Four electrons on a ring with two barriers

Four electrons (ħ = m = 1) move in the continuum on a ring of circumference 10, with −5 ≤ x ≤ 5, in the potential v(x) = χ[−1.5, −0.5] + 0.5χ[0.5, 1.5], where χ is 1 on its interval and 0 elsewhere. They have the softened Coulomb repulsion w(r) = 1/√(r² + 0.25) along the chord r = (10/π)|sin(πΔx/10)|. E is the lowest singlet without flux. What does a flux Φ of half a quantum do?

Bounds, including those on w and one-electron levels, are rounded outwards (lower ones down, upper ones up). Gaps come from the printed numbers.

The lowest one-electron levels are:
Φ | orbital | free wavenumber | energy to first order in v | certified at least
0 | 1 | 0 | 0 + 0.150 | 0.059
0 | 2, 3 | ±(1/5)π | 0.197 + 0.150 ± 0.062 | 0.259, 0.424
0 | 4, 5 | ±(2/5)π | 0.790 + 0.150 ± 0.094 | 0.857, 1.011
½ | 1, 2 | ±(1/10)π | 0.049 + 0.150 ± 0.123 | 0.065, 0.221
½ | 3, 4 | ±(3/10)π | 0.444 + 0.150 ± 0.057 | 0.552, 0.638
Dropping w gives E ≥ 2 × 0.059 + 2 × 0.259 = 0.636, and w ≥ w(10/π) ≥ 0.310 for each of six pairs raises that to 2.496.

A preliminary trial state gives E ≤ 3.92. Bazley's inequality w ≥ P[P(w + c)⁻¹P]⁻¹P − c holds for any projection P and shift c > 0. If P keeps the orbital products with energy under the cutoff 3.92 + 6c, all others stay at or above 3.92, and a finite matrix gives the bound. Projected singly, the pairs in the orbitals (1,1,2,2), even or odd under exchange, would trade means for harmonic means:
pair | number | ⟨w⟩ | 1/⟨1/(w + 0.2)⟩ − 0.2
(1,1) even | 1 | 0.795 | 0.609
(1,2) odd | 3 | 0.679 − 0.266 ≈ 0.413 | 0.388
(1,2) even | 1 | 0.679 + 0.266 ≈ 0.945 | 0.745
(2,2) even | 1 | 0.741 | 0.534
First order is about 0.636 + 0.795 + 3 × 0.413 + 0.945 + 0.741 ≈ 4.356. The cutoff 5.12 keeps 215 singlets and gives 3.887. The best trial state's main configurations in the first eight orbitals have these uncertified weights.
orbitals | energy | in that matrix's lowest state | in the best trial state
(1,1,2,2) | 2 × 0.059 + 2 × 0.259 = 0.636 | 0.3939 | 0.3682
(1,1,2,3) | 2 × 0.059 + 0.259 + 0.424 = 0.801 | 0.2740 | 0.2892
(1,2,2,3) | 0.059 + 2 × 0.259 + 0.424 = 1.001 | 0.1045 | 0.0974
(1,1,2,4) | 2 × 0.059 + 0.259 + 0.857 = 1.234 | 0.0714 | 0.0755
(1,2,3,4) | 0.059 + 0.259 + 0.424 + 0.857 = 1.599 | 0.0243 | 0.0259
(1,2,3,3) | 0.059 + 0.259 + 2 × 0.424 = 1.166 | 0.0208 | 0.0236
(2,2,3,3) | 2 × 0.259 + 2 × 0.424 = 1.366 | 0.0154 | 0.0145
all others | – | 0.0957 | 0.1057

Rayleigh–Ritz gives upper bounds, and gaps are relative to w's effect, 3.27.
c | cutoff | states | lower | upper | gap | time
0.2 | 5.12 | 215 | 3.887 | 3.906 | 0.58% | 80 ms
0.7 | 8.12 | 594 | 3.8974 | 3.9025 | 0.16% | 0.33 s
1.5 | 12.92 | 1600 | 3.9005 | 3.9018 | 0.040% | 2.4 s
At the fixed cutoff 8.12, c = 0.035 gives 3.8940, c = 0.35 gives 3.8961, c = 0.7 gives 3.8974 and c = 0.77 gives only the omitted states' 8.12 − 6 × 0.77 = 3.5. Altogether 3.9005 ≤ E ≤ 3.9018.

The same method encloses the other states.
state | bound without w | main orbitals and weight | lower | upper | minus E
lowest triplet at Φ = 0 | 0.801 | (1,1,2,3), 78% | 3.8730 | 3.8758 | [−0.0288, −0.0247]
lowest quintet at Φ = 0 | 1.599 | (1,2,3,4), 98% | 4.26735 | 4.26777 | [0.36555, 0.36727]
lowest singlet at Φ = ½ | 0.572 | (1,1,2,2), 67% | 3.7754 | 3.7767 | [−0.1264, −0.1238]
lowest triplet at Φ = ½ | 0.903 | (1,1,2,3), 52% | 3.9718 | 3.9746 | [0.0700, 0.0741]
lowest quintet at Φ = ½ | 1.476 | (1,2,3,4), 98% | 4.16046 | 4.16091 | [0.25866, 0.26041]
The flux lowers the ground state by between 0.0963 and 0.1004. The ground state is a triplet at Φ = 0 and a singlet at Φ = ½.

Other repulsions give:
w | ground state at Φ = 0 | at Φ = ½ | shift
0.1/√(r² + 0.25) | singlet [1.00286, 1.00330] | singlet [0.92708, 0.92751] | [−0.07622, −0.07535]
0.25/√(r² + 0.25) | singlet [1.5314, 1.5329] | singlet [1.4376, 1.4390] | [−0.0953, −0.0924]
0.5/√(r² + 0.25) | singlet [2.3652, 2.3686] | singlet [2.2493, 2.2522] | [−0.1193, −0.1130]
1.5/√(r² + 0.25) | triplet [5.2810, 5.2891] | singlet [5.2117, 5.2166] | [−0.0774, −0.0644]